The ground-state spin of Cr₉ as a ring of 9 with third-neighbour bonds

All 9 sites are Cr³⁺ (s = 3/2). H = Σ J Sᵢ·Sⱼ over 18 bonds (model values, cm⁻¹):
J = 16 on 1–4, 1–7, 2–5, 2–8, 3–6, 3–9, 4–7, 5–8, 6–9
J = 12 on 1–2, 1–9, 2–3, 3–4, 4–5, 5–6, 6–7, 7–8, 8–9
Without diagonalizing, which total spin from 1/2 to 27/2 has the least energy E(S)? M is the total Sᶻ.

Bounds are rounded outwards (lower ones down, upper ones up). Differences and the percentage come from the printed bounds.

Lieb–Mattis fails on the loop 1–4–7–1, with its 3 antiferromagnetic bonds. A best collinear state turns 2, 4, 6, 8 down and frustrates 1–7, 1–9, 2–8, 3–9, for an energy −567 + 2×135 = −297 and |M| = 3/2.

S(A) sums the spins on the sites A, and a ⊗ b → c gives the sizes of two spins and of their sum. In a coupled state Sᵢ acts as gᵢS(A) (projection theorem), with g = 1 at first. Joining A to B adds the energy K times the product S(A)·S(B), where K = Σ J gᵢgⱼ over the bonds between them:
  Align S(1,8) to 3: g = 1/2.
  Align S(2,4) to 3: g = 1/2.
  Align S(5,7) to 3: g = 1/2.
  S(1,8) with S₉, 3 ⊗ 3/2 → 3/2: product (3.75 − 12 − 3.75)/2 = −6, K = 2×12×(1/2) = 12, energy −72; g scales by (12 − 6)/3.75 = 8/5 and −3/5.
  S(5,7) with S₆, 3 ⊗ 3/2 → 3/2: product (3.75 − 12 − 3.75)/2 = −6, K = 2×12×(1/2) = 12, energy −72; g scales by (12 − 6)/3.75 = 8/5 and −3/5.
  S(1,8,9) with S(5,6,7), 3/2 ⊗ 3/2 → 2: product (6 − 3.75 − 3.75)/2 = −0.75, K = 2×16×(4/5)×(4/5) + 12×(4/5)×(4/5) + 16×(−3/5)×(−3/5) = 33.92, energy −25.44; g scales by 1/2 and 1/2.
  S(1,5…9) with S₃, 2 ⊗ 3/2 → 7/2: product (15.75 − 6 − 3.75)/2 = 3, K = 2×16×(−3/10) = −9.6, energy −28.8; g scales by (6 + 3)/15.75 = 4/7 and 3/7.
  S(1,3,5…9) with S(2,4), 7/2 ⊗ 3 → 1/2: product (0.75 − 15.75 − 12)/2 = −13.5, K = 2×12×(8/35)×(1/2) + 4×16×(8/35)×(1/2) + 2×12×(3/7)×(1/2) = 15.2, energy −205.2.
So min E ≤ −2×72 − 25.44 − 28.8 − 205.2 = −403.44, with S = 1/2. A matrix-product state certifies E(1/2) ≤ −476.11. Any sector with a lower bound above that is out.

Split H − 50M into solvable pieces and their symmetry images, whose minima add up to a lower bound. M′ is a piece's own M:
  6 S(1,4,7)² − 18M′ is least at spin 1/2: 6×0.75 − 18×(1/2) = −4.5; likewise S(2,5,8)² and S(3,6,9)²
  4 S(1,3)·S(2,4) − 8M′ is least at 3 ⊗ 3 → 1: 4×(−11) − 8×1 = −52 [9 images]
Bonds in several pieces get their full J: 3×4 = 12 on 1–2; 12 + 4 = 16 on 1–4 (and bonds equivalent by symmetry). The pieces' fields total 18 + 4×8 = 50 on every site. Subtract the squares' s(s+1) terms, 202.5. The sum is −3×4.5 − 9×52 − 202.5 = −684, so at M = S, E(S) ≥ −684 + 50S. That reaches −476.11 at S ≈ 4.16, and excludes S ≥ 9/2.

A moment bound minimizes ⟨H⟩ requiring only ⟨O†O⟩ ≥ 0 for spin polynomials O of a given degree (at degree 3, scalars and vectors on connected sites), and that S² acts as S(S+1) in the moments used. Optimality adds two facts about a sector's lowest state: ⟨[H, Sᵢ·Sⱼ×Sₖ]⟩ = 0, and ⟨[O, [H, O]]⟩ ≥ 0 for O = Σ c Sᵢ·Sⱼ. Certified bounds on E(S) (costs are for S = 1/2), with a dash where one wasn't run:
S | multiplets | degree 1 (4 moments, <0.1 s) ≥ | degree 2 (54, <0.1 s) ≥ | + optimality (54, <0.1 s) ≥ | + degree 3 (414, 0.8 s) ≥ | trial ≤
1/2 | 2400 | −646.64 | −487.95 | −485.51 | −476.61 | −476.11
3/2 | 4269 | −630.88 | −472.81 | −469.97 | −461.43 | −458.14
5/2 | 5256 | −604.62 | −446.40 | – | – | –
7/2 | 5300 | −567.85 | −408.85 | – | – | –
The spins not listed are already excluded.

Degree 1 removes none; degree 2 removes S = 3/2, 5/2 and 7/2. E(1/2) is enclosed to 0.5 cm⁻¹ (0.11% of 476.11). So the ground state has S = 1/2, and not the collinear 3/2. The lowest level of another spin lies between −461.43 + 476.11 = 14.68 and −458.14 + 476.61 = 18.47 cm⁻¹ higher.

Uncertified, symmetrized ⟨Sᵢ·Sⱼ⟩ at S = 1/2 in the last relaxation (trial state in brackets), for one bond of each symmetry class: −2.52 (−2.52) on 1–2, −1.42 (−1.41) on 1–4.